The mixture A₄B₂C₂ in a one-dimensional trap, with Gaussian forces

Four bosons A of mass 1, two bosons B of mass 4 and two bosons C of mass 1 move in ℝ, each with p²/2m + ½mx² (ħ = ω = 1). A pair at distance r has V = 0.2 exp(−r²/4) for AA, V = −0.4 exp(−r²/4) for AB, V = 0.4 exp(−r²/4) for AC, V = 0.2 exp(−r²/4) for BB, V = −0.4 exp(−r²/4) for BC and V = −0.4 exp(−r²/4) for CC. E is the ground-state energy.

Bounds, including those on the pairs' levels, are rounded outwards (lower ones down, upper ones up). The gap and percentages come from the printed numbers.

The total mass is 4 + 8 + 2 = 14. Post's identity makes H − 1/2 a sum of pair terms ½wp² + ½kr² + V, with k = mm′/14 and w = (m + m′)²/(14mm′). Bazley's projection certifies their levels.
pair | number | k | w | √(wk) | first order | level ≥
AA | 6 | 1/14 | 2/7 | 0.14286 | 0.0714 + 0.1633 | 0.2276
AB | 8 | 2/7 | 25/56 | 0.3571 | 0.1786 − 0.3491 | −0.1749
AC | 8 | 1/14 | 2/7 | 0.14286 | 0.0714 + 0.3266 | 0.3598
BB | 1 | 8/7 | 2/7 | 0.5714 | 0.2857 + 0.1886 | 0.4740
BC | 4 | 2/7 | 25/56 | 0.3571 | 0.1786 − 0.3491 | −0.1749
CC | 1 | 1/14 | 2/7 | 0.14286 | 0.0714 − 0.3266 | −0.2701
So E ≥ 0.5 + 6 × 0.2276 − 8 × 0.1749 + 8 × 0.3598 + 0.4740 − 4 × 0.1749 − 0.2701 = 2.8491.

The internal kinetic energy of A₄, B₂ and C₂ can be reshared, since any normalized mix of pᵢ − P/N, pⱼ − P′/N′ and two species' relative momentum is conjugate to r, with P and P′ their total momenta. A share s from N bosons of total mass M gives like pairs w = 4s/M, and n unlike pairs √w = Σ√(s(N − 1)²/Mn) + √((M + M′)²/14MM′n). A gives 0.071 (was 2/7) to AA, 0.868 (was 4/7) to AB and 0.061 (was 1/7) to AC; B gives 0.362 (was 2/7) to AB, 0.455 (was 4/7) to BB and 0.183 (was 1/7) to BC; C gives 0.087 (was 2/7) to AC, 0.635 (was 4/7) to BC and 0.278 (was 1/7) to CC (0.67 s to optimize).
pair | w, rounded down | √(wk) | first order | level ≥
AA | 0.071 × 1 ≥ 0.071000 | 0.07121 | 0.0356 + 0.1789 | 0.2071
AB | [√(0.868 × 9/32) + √(0.362 × 1/64) + √(9/224)]² ≥ 0.59250 | 0.4114 | 0.2057 − 0.3430 | −0.1418
AC | [√(0.061 × 9/32) + √(0.087 × 1/16) + √(9/224)]² ≥ 0.16416 | 0.10829 | 0.0541 + 0.3406 | 0.3496
BB | 0.455 × 1/2 ≥ 0.22750 | 0.5099 | 0.2550 + 0.1897 | 0.4444
BC | [√(0.183 × 1/32) + √(0.635 × 1/8) + √(25/224)]² ≥ 0.47808 | 0.3696 | 0.1848 − 0.3477 | −0.1673
CC | 0.278 × 2 ≥ 0.55600 | 0.19928 | 0.0996 − 0.3070 | −0.2233
Now E ≥ 0.5 + 6 × 0.2071 − 8 × 0.1418 + 8 × 0.3496 + 0.4444 − 4 × 0.1673 − 0.2233 = 2.9569.

From above take exp(−½Σar²), with a = 0.048 for AA, 0.35 for AB, 0.019 for AC, 1.1 for BB, 0.35 for BC and 0.13 for CC. A pair has ⟨r²⟩ = (1/2)R and ⟨exp(−r²/4)⟩ = (1 + R/4)^(−1/2), where R is its resistance in a network of conductances a. Modes within A have stiffness 4 × 0.048 + 2 × 0.35 + 2 × 0.019 = 0.93, within B have stiffness 4 × 0.35 + 2 × 1.1 + 2 × 0.35 = 4.3 and within C have stiffness 4 × 0.019 + 2 × 0.35 + 2 × 0.13 = 1.036. Energies are rounded up.
pair | R | (1/4)a(1/m + 1/m′) | (1/4)kR | ⟨V⟩ | all such pairs
AA | 2/0.93 ≈ 2.1505 | 0.02400 | 0.03841 | 0.16129 | 1.34220
AB | (3/4)/0.93 + (1/2)/4.3 + 1/2.937 ≈ 1.2632 | 0.10938 | 0.09023 | −0.34871 | −1.19280
AC | (3/4)/0.93 + (1/2)/1.036 + 1/1.0853 ≈ 2.2105 | 0.00950 | 0.03948 | 0.32102 | 2.96000
BB | 2/4.3 ≈ 0.46512 | 0.13750 | 0.13290 | 0.18930 | 0.45970
BC | (1/2)/4.3 + (1/2)/1.036 + 1/1.5442 ≈ 1.2465 | 0.10938 | 0.08904 | −0.34926 | −0.60336
CC | 2/1.036 ≈ 1.9305 | 0.06500 | 0.03448 | −0.32850 | −0.22902
With the centre of mass, E ≤ 3.2368.

So 2.9569 ≤ E ≤ 3.2368. The gap 0.2799 is 3.4% of the trial state's Σ|⟨V⟩| = 8.24, and resharing closed 28% of Post's. Gaussians of the unrounded widths overshoot the reshared levels by totals of 0.0051 for AA, 0.0046 for AB, 0.2357 for AC, 0.0001 for BB, 0.0119 for BC and 0.0013 for CC, leaving 0.0212 for the trial state's extra kinetic energy and rounding. Attraction wins, as E is below the free 4.

Changing only AB gives:
V for AB | A's share to AB | Post | reshared | upper
0.4 exp(−r²/4) | 0.679 | 8.421 | 8.462 | 8.687
−0.2 exp(−r²/4) | 0.84 | 4.270 | 4.356 | 4.624
−0.8 exp(−r²/4) | 0.906 | −0.031 | 0.124 | 0.428